Entropy of a three-state model with anisotropic exclusions on the square lattice

Each site of the infinite square lattice is in one of the states a, b, c. Neighbours along x may not form the pairs bb, bc or cc, and neighbours along y may not form the pair ac, in either order. All allowed configurations have weight 1. Bound κ = lim Z^(1/N), where Z sums these weights on a rectangle of N sites with free boundaries. The entropy per site is ln κ.

Bounds are rounded outwards (lower ones down, upper ones up), and the gaps between them come from the printed numbers.

Let λₙ and μₙ be the growth factors of Z per row on an open strip and on a cylinder, with rows of n sites along y. Building Z column by column instead uses a matrix S that is symmetric, because the weights are mirror symmetric. Rayleigh's principle for S, with half of a strip as trial vector, gives κ^(n−m) ≥ λₙ/λₘ for odd m < n, and tr Sⁿ gives κⁿ ≤ μₙ for even n (Calkin–Wilf).

Each growth factor is the top eigenvalue of a transfer matrix T. Rows equivalent under spatial symmetry form one class, as do those joined by a slash, which continue alike. Entry (i, j) sums the weights of all rows of class j that can follow one of class i. Rows that are forbidden, or that nothing can follow, are left out.

Strip of 1, on a, b, c: T = [1 1 1; 1 0 0; 1 0 0], so λ₁ = 2.
Strip of 2, on aa, ab, bb/bc/cc: T = [1 2 4; 1 1 0; 1 0 0] has the characteristic factor x³ − 2x² − 5x + 4, so λ₂ ≈ 3.1774. Closing it changes nothing, so μ₂ = λ₂.
Strip of 3, on aaa, aab, aba, abb/abc, bab, bbb/bbc/bcb/bcc/cbc/ccc: T = [1 2 1 4 1 8; 1 1 1 2 0 0; 1 2 0 0 1 0; 1 1 0 0 0 0; 1 0 1 0 0 0; 1 0 0 0 0 0] maps (26, 12, 11, 7, 7, 5) to (136, 63, 57, 38, 37, 26), so 57/11 ≤ λ₃ ≤ 38/7. Numerically, λ₃ ≈ 5.2545.
Cylinder of 3, on aaa, aab, abb, bbb/bbc/bcc/ccc: T = [1 3 3 8; 1 2 1 0; 1 1 0 0; 1 0 0 0] has the characteristic factor x⁴ − 3x³ − 13x² + 17x + 8, so μ₃ ≈ 4.8810.
Strip of 4, on aaaa, aaab, aaba, aabb/aabc, abab, abba, abbb/abbc/abcb/abcc, baab, babb/babc, bbbb/bbbc/bbcb/bbcc/bcbc/bccb/bccc/cbbc/cbcc/cccc: T = [1 2 2 4 2 1 8 1 4 16; 1 1 2 2 1 1 4 0 0 0; 1 2 1 2 1 0 0 1 2 0; 1 1 1 2 0 0 0 0 0 0; 1 1 1 0 1 0 0 0 0 0; 1 2 0 0 0 0 0 1 0 0; 1 1 0 0 0 0 0 0 0 0; 1 0 2 0 0 1 0 0 0 0; 1 0 1 0 0 0 0 0 0 0; 1 0 0 0 0 0 0 0 0 0] maps (54, 25, 23, 15, 13, 13, 9, 13, 9, 6) to (466, 217, 201, 132, 115, 117, 79, 113, 77, 54), so 77/9 ≤ λ₄ ≤ 54/6. Numerically, λ₄ ≈ 8.7223.
Cylinder of 4, on aaaa, aaab, aabb, abab, abbb/abcb, bbbb/bbbc/bbcc/bcbc/bccc/cccc: T = [1 4 4 2 8 16; 1 3 2 1 2 0; 1 2 1 0 0 0; 1 2 0 1 0 0; 1 1 0 0 0 0; 1 0 0 0 0 0] maps (55, 24, 15, 15, 10, 7) to (433, 192, 118, 118, 79, 55), so 55/7 ≤ μ₄ ≤ 192/24. Numerically, μ₄ ≈ 7.9089.
Cylinder of 6, on aaaaaa, aaaaab, aaaabb, aaabab, aaabbb/aaabcb, aabaab, aababb, aabbbb/aabbcb/aabccb, ababab, ababbb/ababcb, abbabb, abbbbb/abbbcb/abbcbb/abbccb/abcbcb/abcccb, bbbbbb/bbbbbc/bbbbcc/bbbcbc/bbbccc/bbcbbc/bbcbcc/bbcccc/bcbcbc/bcbccc/bccbcc/bccccc/cccccc: T = [1 6 6 6 12 3 12 24 2 12 3 48 64; 1 5 4 4 6 2 6 8 1 4 1 8 0; 1 4 3 2 4 1 2 4 0 0 0 0 0; 1 4 2 3 2 1 2 0 1 2 0 0 0; 1 3 2 1 2 0 0 0 0 0 0 0 0; 1 4 2 2 0 2 4 0 0 0 1 0 0; 1 3 1 1 0 1 1 0 0 0 0 0 0; 1 2 1 0 0 0 0 0 0 0 0 0 0; 1 3 0 3 0 0 0 0 1 0 0 0 0; 1 2 0 1 0 0 0 0 0 0 0 0 0; 1 2 0 0 0 1 0 0 0 0 0 0 0; 1 1 0 0 0 0 0 0 0 0 0 0 0; 1 0 0 0 0 0 0 0 0 0 0 0 0] maps (281, 125, 73, 68, 45, 65, 42, 28, 42, 28, 28, 19, 13) to (6036, 2680, 1577, 1468, 960, 1389, 904, 604, 902, 599, 596, 406, 281), so 596/28 ≤ μ₆ ≤ 281/13. Numerically, μ₆ ≈ 21.478.

Each eigenvalue lies between a Rayleigh quotient and the largest ratio (Tv)ᵢ/vᵢ of a positive vector (Collatz–Wielandt), and what follows uses those enclosures unrounded, or the exact values. The table takes the best m, and gives the least gap so far in ln κ over the entropy, Δ ≈ 0.510 per site.
n | m | κ ≥ | κ ≤ | gap/Δ | time
2 | 1 | 1.5887 | 1.7826 | 23% | <0.01 s
3 | 1 | 1.6208 | – | 19% | <0.01 s
4 | 3 | 1.6599 | 1.6770 | 2.0% | <0.01 s
5 | 3 | 1.6617 | – | 1.8% | <0.01 s
6 | 5 | 1.6647 | 1.6673 | 0.31% | <0.01 s
7 | 5 | 1.6649 | – | 0.28% | <0.01 s
8 | 7 | 1.66527 | 1.66575 | 0.057% | 0.05 s
9 | 7 | 1.66530 | – | 0.053% | 0.05 s
10 | 9 | 1.66534 | 1.66546 | 0.014% | 1 s
11 | 9 | 1.66534 | – | 0.014% | 1 s
12 | 11 | 1.665354 | 1.665381 | 0.0032% | 12 s

Strips and cylinders with rows along x give 1.656 ≤ κ ≤ 1.667 up to n = 8.

Altogether 0.510037 ≤ ln κ ≤ 0.510054. With activities exp(∓0.01) for state a, μ₁₂ gives κ ≤ 1.653919 and κ ≤ 1.676942. By convexity, with κ ≥ 1.665354, its share ρ of the sites obeys 0.6890 ≤ ρ ≤ 0.6935.